Casimir bounds for Cr₁₅ as a 15-site fragment of the kagome lattice

All 15 sites are Cr³⁺ (s = 3/2). H = Σ J Sᵢ·Sⱼ over 20 bonds (model values, cm⁻¹):
J = 6 on 1–3, 2–4, 3–5, 3–6, 4–7, 4–8, 5–6, 6–7, 6–9, 7–8, 7–9, 9–11, 9–12, 10–11, 10–14, 11–12, 11–14, 12–13, 12–15, 13–15
Bound E₀, the lowest of its 1.1×10⁹ energies, by splitting H into solvable pieces.

Bounds are rounded outwards (lower ones down, upper ones up). Gaps, the slack and its shares come from the printed numbers.

If H is a sum of pieces, E₀ is at least the sum of their lowest eigenvalues. S(A) sums the spins on the sites A, so S(A)² = Σ s(s+1) + 2Σ Sᵢ·Sⱼ. Two such spins of sizes a and b, coupled to c (written a ⊗ b → c), have S(A)·S(B) = [c(c+1) − a(a+1) − b(b+1)]/2. Images are under the 16 symmetries generated by (13 15), (10 13)(11 12)(14 15) and (1 2)(3 4)(5 8)(6 7).

Minimizing each bond, E₀ ≥ −20×6×(3/2)×(3/2 + 1) = −450. That would need S₆·S(3,5,7,9) = −4×3.75 = −15, below its minimum −10.5.

A star is a site with some of its neighbours. A linear program shares the couplings among stars:
  3 S₉·S(6,7,11,12) ≥ −3×(3/2)×(6 + 1) = −31.5
  3 S₁₁·S(9,10,12,14) ≥ −3×(3/2)×(6 + 1) = −31.5; likewise S₁₂·S(9,11,13,15)
  6 S₃·S(1,5,6) ≥ −6×(3/2)×(9/2 + 1) = −49.5; likewise S₄·S(2,7,8)
  3 S₆·S(5,7) ≥ −3×(3/2)×(3 + 1) = −18; likewise S₇·S(6,8)
  3 S₆·S(5,9) ≥ −3×(3/2)×(3 + 1) = −18; likewise S₇·S(8,9)
  3 S₁₀·S(11,14) ≥ −3×(3/2)×(3 + 1) = −18; likewise S₁₃·S(12,15), S₁₄·S(10,11) and S₁₅·S(12,13)
Pairs in several pieces get their full J: 2×3 = 6 on 5–6, 6–7, 6–9, 9–11, 10–11, 10–14, 11–12 (and pairs equivalent by symmetry). So E₀ ≥ −31.5 − 2×31.5 − 2×49.5 − 2×18 − 2×18 − 4×18 = −337.5. No weights do better: ⟨Sᵢ·Sⱼ⟩ = −3.75 on 1–3, 2–4, 5–6, 7–8; −2.25 on 3–5, 3–6, 4–7, 4–8, 6–7, 6–9, 7–9, 11–12; −3 on 9–11, 9–12; −2.625 on 10–11, 11–14, 12–13, 12–15; −3.375 on 10–14, 13–15 obeys all such inequalities at this energy. But it makes S(10,11,14)² = 11.25 + 2×(−2×2.625 − 3.375) = −6, below its minimum 0.75.

Adding triangles:
  3 S(3,5,6)² ≥ 3×(1/2)×(3/2) = 2.25; likewise S(4,7,8)²
  3 S(6,7,9)² ≥ 3×(1/2)×(3/2) = 2.25
  3 S(9,11,12)² ≥ 3×(1/2)×(3/2) = 2.25
  3 S(10,11,14)² ≥ 3×(1/2)×(3/2) = 2.25; likewise S(12,13,15)²
  6 S₁·S₃ ≥ −6×(3/2)×(3/2 + 1) = −22.5; likewise S₂·S₄
Subtract the squares' s(s+1) terms, 54×3.75 = 202.5. So E₀ ≥ 2×2.25 + 2.25 + 2.25 + 2×2.25 − 2×22.5 − 202.5 = −234.

S(A)², S(B)² and S(A)·S(B) commute, so mixed pieces are solvable too, bonded or not:
  −(31/20) S(1,3)·S(5,6) + (47/40) S(1,3)² + (1/5) S(5,6)² is least at 0 ⊗ 0 → 0: −(31/20)×0 + (47/40)×0 + (1/5)×0 = 0 [2 images]
  (73/20) S₃·S(1,5,6) + (31/40) S(1,5,6)² is least at 3/2 ⊗ 7/2 → 2: (73/20)×(−27/4) + (31/40)×(63/4) = −1989/160 [2 images]
  (39/10) S₃·S(5,6) + (81/40) S(5,6)² is least at 3/2 ⊗ 1 → 1/2: (39/10)×(−5/2) + (81/40)×2 = −57/10 [2 images]
  3 S(6,7,9)² ≥ 3×(1/2)×(3/2) = 9/4
  3 S(9,11,12)² ≥ 3×(1/2)×(3/2) = 9/4
  3 S(10,11,14)² ≥ 3×(1/2)×(3/2) = 9/4; likewise S(12,13,15)²
Pairs in several pieces get their full J: 73/20 + 47/20 = 6 on 1–3; 31/20 − 31/20 = 0 on 1–5, 1–6; 39/10 + 73/20 − 31/20 = 6 on 3–5, 3–6; 81/20 + 31/20 + 2/5 = 6 on 5–6 (and pairs equivalent by symmetry). Subtract the squares' s(s+1) terms, (217/4)×(15/4) = 3255/16. So E₀ ≥ −2×1989/160 − 2×57/10 + 9/4 + 9/4 + 2×9/4 − 3255/16 = −2307/10.

Any state's mean energy bounds E₀ from above. A collinear state with 3, 4, 6, 10, 12 down frustrates 3–6, 7–8, 7–9, 9–11, 11–14, 13–15 and gives −14×13.5 + 6×13.5 = −108. In a coupled state Sᵢ acts as gᵢS(A) (projection theorem), with g = 1 at first. Joining A to B adds the energy K times the product S(A)·S(B), where K = Σ J gᵢgⱼ over the bonds between them:
  S₁ with S₃, 3/2 ⊗ 3/2 → 0: product (0 − 3.75 − 3.75)/2 = −3.75, K = 6, energy −22.5.
  S₁₀ with S₁₄, 3/2 ⊗ 3/2 → 1: product (2 − 3.75 − 3.75)/2 = −2.75, K = 6, energy −16.5; g scales by 1/2 and 1/2.
  S₇ with S₈, 3/2 ⊗ 3/2 → 1: product (2 − 3.75 − 3.75)/2 = −2.75, K = 6, energy −16.5; g scales by 1/2 and 1/2.
  S₁₃ with S₁₅, 3/2 ⊗ 3/2 → 1: product (2 − 3.75 − 3.75)/2 = −2.75, K = 6, energy −16.5; g scales by 1/2 and 1/2.
  S₁₂ with S(13,15), 3/2 ⊗ 1 → 1/2: product (0.75 − 3.75 − 2)/2 = −2.5, K = 2×6×(1/2) = 6, energy −15; g scales by (3.75 − 2.5)/0.75 = 5/3 and −2/3.
  S₉ with S(12,13,15), 3/2 ⊗ 1/2 → 1: product (2 − 3.75 − 0.75)/2 = −1.25, K = 6×(5/3) = 10, energy −12.5; g scales by (3.75 − 1.25)/2 = 5/4 and −1/4.
  S₅ with S(9,12,13,15), 3/2 ⊗ 1 → 5/2: product (8.75 − 3.75 − 2)/2 = 1.5, K = 0, energy 0; g scales by (3.75 + 1.5)/8.75 = 3/5 and 2/5.
  S(5,9,12,13,15) with S₆, 5/2 ⊗ 3/2 → 1: product (2 − 8.75 − 3.75)/2 = −5.25, K = 6×(3/5) + 6×(1/2) = 6.6, energy −34.65; g scales by (8.75 − 5.25)/2 = 7/4 and −3/4.
  S(5,6,9,12,13,15) with S(10,14), 1 ⊗ 1 → 2: product (6 − 2 − 2)/2 = 1, K = 0, energy 0; g scales by 1/2 and 1/2.
  S(5,6,9,10,12,13,14,15) with S₁₁, 2 ⊗ 3/2 → 1/2: product (0.75 − 6 − 3.75)/2 = −4.5, K = 6×(7/16) + 2×6×(1/4) + 6×(−7/48) = 4.75, energy −21.375; g scales by (6 − 4.5)/0.75 = 2 and −1.
  S₂ with S(7,8), 3/2 ⊗ 1 → 5/2: product (8.75 − 3.75 − 2)/2 = 1.5, K = 0, energy 0; g scales by (3.75 + 1.5)/8.75 = 3/5 and 2/5.
  S(2,7,8) with S₄, 5/2 ⊗ 3/2 → 1: product (2 − 8.75 − 3.75)/2 = −5.25, K = 6×(3/5) + 2×6×(1/5) = 6, energy −31.5; g scales by (8.75 − 5.25)/2 = 7/4 and −3/4.
  S(2,4,7,8) with S(5,6,9…15), 1 ⊗ 1/2 → 1/2: product (0.75 − 2 − 0.75)/2 = −1, K = 6×(−3/4)×(7/20) + 6×(7/20)×(7/8) = 0.2625, energy −0.2625.
So E₀ ≤ −22.5 − 3×16.5 − 15 − 12.5 − 34.65 − 21.375 − 31.5 − 0.2625 = −187.2875, with S = 1/2 carried by S(2,4…15).

method | certified E₀ | relative gap to −202.85
20 bonds | ≥ −450.00 | 122%
+ 69 stars | ≥ −337.50 | 66%
+ 6 triangles | ≥ −234.00 | 15%
10 pieces as above | ≥ −230.70 | 14%
best mixed pieces found on pairs, ≤ 6 connected sites, stars or bicliques (0.5 s) | ≥ −229.69 | 13%
SDP, ⟨O†O⟩ ≥ 0 for O linear in the spins (35 moments, <0.1 s) | ≥ −247.51 | 22%
SDP, O quadratic (1139 moments, 2 s) | ≥ −211.29 | 4.2%
collinear | ≤ −108.00 | 47%
coupled | ≤ −187.28 | 7.7%
matrix-product state (80 multiplets kept, S = 3/2, 6 s) | ≤ −202.85 | 0

Uncertified ⟨Sᵢ·Sⱼ⟩, averaged over images, in the matrix-product state (coupled state in brackets): −3.26 (−3.45) on 1–3, −1.50 (−0.53) on 3–5, −0.58 (−0.53) on 3–6, −2.31 (−2.95) on 5–6, −1.39 (0.26) on 6–7, −1.39 (−1.47) on 6–9, −1.72 (−2.03) on 9–11, −1.15 (−1.19) on 10–11, −2.75 (−2.75) on 10–14, −0.79 (0.66) on 11–12. The last split's slack, −202.85 + 230.7 = 27.85, divides among its pieces by how far their means in that state (from unrounded correlations) exceed their minima:
piece | mean | minimum | share with images
3.9 S₃·S(5,6) + 2.025 S(5,6)² | −2.3 | −5.7 | 24%
3 S(6,7,9)² | 8.8 | 2.25 | 24%
3 S(9,11,12)² | 8.3 | 2.25 | 22%
−1.55 S(1,3)·S(5,6) + 1.175 S(1,3)² + 0.2 S(5,6)² | 2.46 | 0 | 18%
3 S(10,11,14)² | 3.46 | 2.25 | 9%
3.65 S₃·S(1,5,6) + 0.775 S(1,5,6)² | −11.89 | −1989/160 | 4%
Rounding makes the shares total 101%.